Is the CCSD density matrix that of any state? NPO with N–P–O at 135°, (8e, 8o)

The model geometry is linear, with these bond lengths in Å: P–N 1.49; P–O 1.48. From there the angle N–P–O is set to 135°. H is the Coulomb Hamiltonian of 8 electrons in the 8 natural orbitals of a ¹A′ CASSCF/def2-SVP solution, with 11 inner orbitals (9 a′, 2 a″) kept full. This finite model is defined by its integrals in double precision, and its lower bounds say nothing about the continuum.

Orbitals (Cs labels; main atomic weights):
1 (a′): σ(P–N); N 2p 65%, P 3s 18%
2 (a′): in-plane π(P–O); O 2p 48%, P 3p 29%
3 (a″): π(P–N); N 2p 65%, P 3p 28%
4 (a′): mixed; N 2p 42%, P 3p 23%, O 2p 20%
5 (a′): in-plane π*(P–N, P–O); N 2p 46%, P 3p 22%, O 2p 16%
6 (a″): π*(P–N, P–O); P 3p 52%, N 2p 34%
7 (a′): σ*(P–N, P–O); P 3p 26%, P 3s 22%, N 2p 21%, non-valence 15%
8 (a′): σ*(P–N, P–O); P 3p 41%, O 2p 11%, non-valence 33%

The determinant Φ with occupations |22220000⟩ lies at −469.6744 hartree. E is H's lowest singlet eigenvalue, in millihartree (mEh) from there, and −E will be called the correlation energy. Which positivity conditions do the CCSD moments break, and does that take the CCSD energy below E?

Energy bounds are rounded outwards (lower ones down, upper ones up), and the Hartree–Fock, MP2, CCSD and CCSD(T) energies towards E. The bounds' gaps, and the percentages that follow, come from the printed numbers.

⟨H⟩ is linear in the one- and two-electron density matrices (the moments), so its minimum under conditions that every state obeys is a lower bound, here certified in interval arithmetic. The minimizing moments are called the optimum. With annihilators a, occupations n = a†a and their total N, ⟨B†B⟩ ≥ 0 for any linear combination B of monomials aa (D), a†a† (Q) or a†a (G). For aaa (T1) or a†aa (T2), the three-electron terms cancel in ⟨B†B + BB†⟩ ≥ 0. The moments are spin-invariant, and obey the sum rules ⟨X(N − 8)⟩ = ⟨XS_z⟩ = 0 for X = 1 or a†a.

Full CI (924 ¹A′ functions) gives a state Ψ with the leading weights |22220000⟩ 0.869, |22202000⟩ 0.041, |22111100⟩ 0.021, |22020200⟩ 0.014, |21211001⟩ 0.0080, |12120110⟩ 0.0076. Ψ proves E ≤ −164.981 and is numerically exact, so a lower bound's gap to that is its own slack. MP2, CCSD (iterated from the CISD amplitudes) and CCSD(T) are floating-point values for the same H, on the restricted Hartree–Fock solution that Φ relaxes to. Its HOMO–LUMO gap is 0.49 hartree. In mEh from Φ, it lies at −4.025, MP2 at −147.852, CCSD at −160.600 and CCSD(T) at −163.150.

The CCSD moments are symmetrized matrix elements between its left (Λ) and right states. They obey the sum rules and give its energy, but since the two states differ, squares need not be positive. Like the optima, they are uncertified. In this selection, n with no arrow counts both spins, and S is an orbital's spin.
rounded mean of | Ψ | CCSD | DQG+T1+T2 | DQG
n₁ | 1.972 | 1.973 | 1.971 | 1.965
n₂ | 1.960 | 1.963 | 1.959 | 1.954
n₃ | 1.926 | 1.932 | 1.923 | 1.907
n₄ | 1.864 | 1.875 | 1.863 | 1.846
n₅ | 0.150 | 0.137 | 0.152 | 0.180
n₆ | 0.074 | 0.068 | 0.077 | 0.084
n₇ | 0.030 | 0.028 | 0.030 | 0.035
n₈ | 0.025 | 0.024 | 0.025 | 0.029
a†₅↑a†₅↓a₄↓a₄↑ | −0.201 | −0.195 | −0.201 | −0.219
a†₆↑a†₆↓a₃↓a₃↑ | −0.128 | −0.125 | −0.131 | −0.133
a†₅↑a†₅↓a₂↓a₂↑ | −0.070 | −0.065 | −0.070 | −0.071
S₃·S₆ | −0.017 | −0.016 | −0.017 | −0.019
S₄·S₅ | −0.012 | −0.011 | −0.012 | −0.009

An eigenvalue is the least value of a condition's mean square over B with coefficients of norm 1. For the CCSD moments:
condition | eigenvalue | its operator B
D | −0.00056 | 0.86 a₆↓a₆↑ − 0.38 a₅↓a₅↑ + 0.22 a₈↓a₅↑ − 0.22 a₈↑a₅↓ + 0.10 a₃↓a₃↑ + …
Q | −0.00062 | 0.70 a†₃↑a†₃↓ − 0.67 a†₄↑a†₄↓ − 0.12 a†₅↑a†₅↓ + 0.12 a†₂↑a†₄↓ − 0.12 a†₂↓a†₄↑ + …
G | −0.00049 | 0.59 a†₃↑a₆↑ − 0.59 a†₃↓a₆↓ + 0.31 a†₄↑a₅↑ − 0.31 a†₄↓a₅↓ − 0.14 a†₂↑a₅↑ + …
T1 | −0.00019 | 0.80 a₈↑a₄↓a₄↑ − 0.27 a₅↑a₄↓a₄↑ − 0.23 a₈↑a₄↑a₂↓ − 0.21 a₅↑a₄↑a₂↓ − 0.17 a₈↑a₂↓a₂↑ + …
T2 | −0.0011 | 0.37 n₅↓a₅↑ + 0.28 n₈↓a₅↑ − 0.27 a†₃↑a₆↑a₄↑ + 0.23 n₆↓a₅↑ + 0.23 n₆↑a₅↑ + …

CCSD violates D, for example on orbitals 3 [π(P–N)], 4 [mixed], 5 [in-plane π*(P–N, P–O)] and 6 [π*(P–N, P–O)]. Take B₁ = a₄↑a₃↑ and B₂ = a₆↑a₅↑.
rounded mean of | Ψ | CCSD
B₁†B₁ = n₃↑n₄↑ | 0.90076 | 0.90524
B₂†B₂ = n₅↑n₆↑ | 0.00568 | 0.00134
B₁†B₂ = a†₃↑a†₄↑a₆↑a₅↑ | −0.04245 | −0.03600
In the last column the cross term's size exceeds the Cauchy–Schwarz limit √(0.90524×0.00134) = 0.03483. For B = B₁ + 22B₂, ⟨B†B⟩ = 0.90524 + 484×0.00134 − 44×0.03600 = −0.03020, against 1.78208 in Ψ.

CCSD violates Q, for example on orbitals 1 [σ(P–N)], 3 [π(P–N)], 6 [π*(P–N, P–O)] and 7 [σ*(P–N, P–O)]. Take B₁ = a†₆↑a†₇↑ and B₂ = a†₁↑a†₃↑.
rounded mean of | Ψ | CCSD
B₁†B₁ = (1−n₆↑)(1−n₇↑) = 1 − n₆↑ − n₇↑ + n₆↑n₇↑ | 0.95059 | 0.95357
B₂†B₂ = (1−n₁↑)(1−n₃↑) = 1 − n₁↑ − n₃↑ + n₁↑n₃↑ | 0.00186 | 0.00099
B₁†B₂ = a₇↑a₆↑a†₁↑a†₃↑ = a†₁↑a†₃↑a₇↑a₆↑ | −0.03258 | −0.03181
In the last column the cross term's size exceeds the Cauchy–Schwarz limit √(0.95357×0.00099) = 0.03073. For B = B₁ + 26B₂, ⟨B†B⟩ = 0.95357 + 676×0.00099 − 52×0.03181 = −0.03131, against 0.51379 in Ψ.

CCSD violates G, for example on orbitals 1 [σ(P–N)], 2 [in-plane π(P–O)], 3 [π(P–N)], 6 [π*(P–N, P–O)] and 7 [σ*(P–N, P–O)]. Take B₁ = a†₇↑a₃↓, B₂ = a†₁↑a₆↓ and B₃ = a†₂↑a₆↓.
rounded mean of | Ψ | CCSD
B₁†B₁ = n₃↓(1−n₇↑) = n₃↓ − n₃↓n₇↑ | 0.952836 | 0.955770
B₂†B₂ = (1−n₁↑)n₆↓ = n₆↓ − n₁↑n₆↓ | 0.004320 | 0.003440
B₃†B₃ = (1−n₂↑)n₆↓ = n₆↓ − n₂↑n₆↓ | 0.001628 | 0.000801
B₁†B₂ = a†₃↓a₇↑a†₁↑a₆↓ = a†₁↑a†₃↓a₇↑a₆↓ | −0.055032 | −0.054053
B₁†B₃ = a†₃↓a₇↑a†₂↑a₆↓ = a†₂↑a†₃↓a₇↑a₆↓ | −0.018090 | −0.017762
B₂†B₃ = −n₆↓a†₂↑a₁↑ | 0.000693 | 0.000544
For B = B₁ + 13B₂ + 12B₃, the last column gives ⟨B†B⟩ = 0.955770 + 169×0.003440 + 144×0.000801 − 26×0.054053 − 24×0.017762 + 312×0.000544 = −0.009464, against 0.268572 in Ψ.

The lower bounds L are:
conditions | L | gap over −E | seconds
DQ | −1041.995 | 532% | 0.2
DQG | −180.954 | 9.7% | 0.3
DQG+T1 | −172.042 | 4.3% | 0.7
DQG+T1+T2 | −166.212 | 0.75% | 4.8
Each comes with an identity ⟨H⟩ − L = a sum of squares, which holds for any moments that obey the sum rules. Split by condition, the certificates found give, in mEh:
certificate | moments | D | Q | G | T1 | T2 | rounding | ⟨H⟩ − L
DQ | Ψ | 424.493 | 452.520 | – | – | – | 0.001 | 877.014
DQ | CCSD | 425.447 | 455.948 | – | – | – | 0.000 | 881.395
DQG | Ψ | 2.365 | 1.461 | 12.146 | – | – | 0.001 | 15.973
DQG | CCSD | 2.223 | 1.703 | 16.427 | – | – | 0.001 | 20.354
DQG+T1 | Ψ | 0.413 | 0.142 | 3.924 | 2.580 | – | 0.002 | 7.061
DQG+T1 | CCSD | 0.223 | 0.097 | 8.572 | 2.550 | – | 0.000 | 11.442
DQG+T1+T2 | Ψ | 0.001 | 0.009 | 0.513 | 0.008 | 0.698 | 0.002 | 1.231
DQG+T1+T2 | CCSD | 0.003 | 0.072 | 2.718 | 0.029 | 2.790 | 0.000 | 5.612

CCSD is at least 4.381 mEh above E (about 2.7% of −E), although no state has its moments. CCSD(T) is at least 1.831 mEh above E (about 1.1% of −E). MP2 is at least 17.129 mEh above E (about 10% of −E).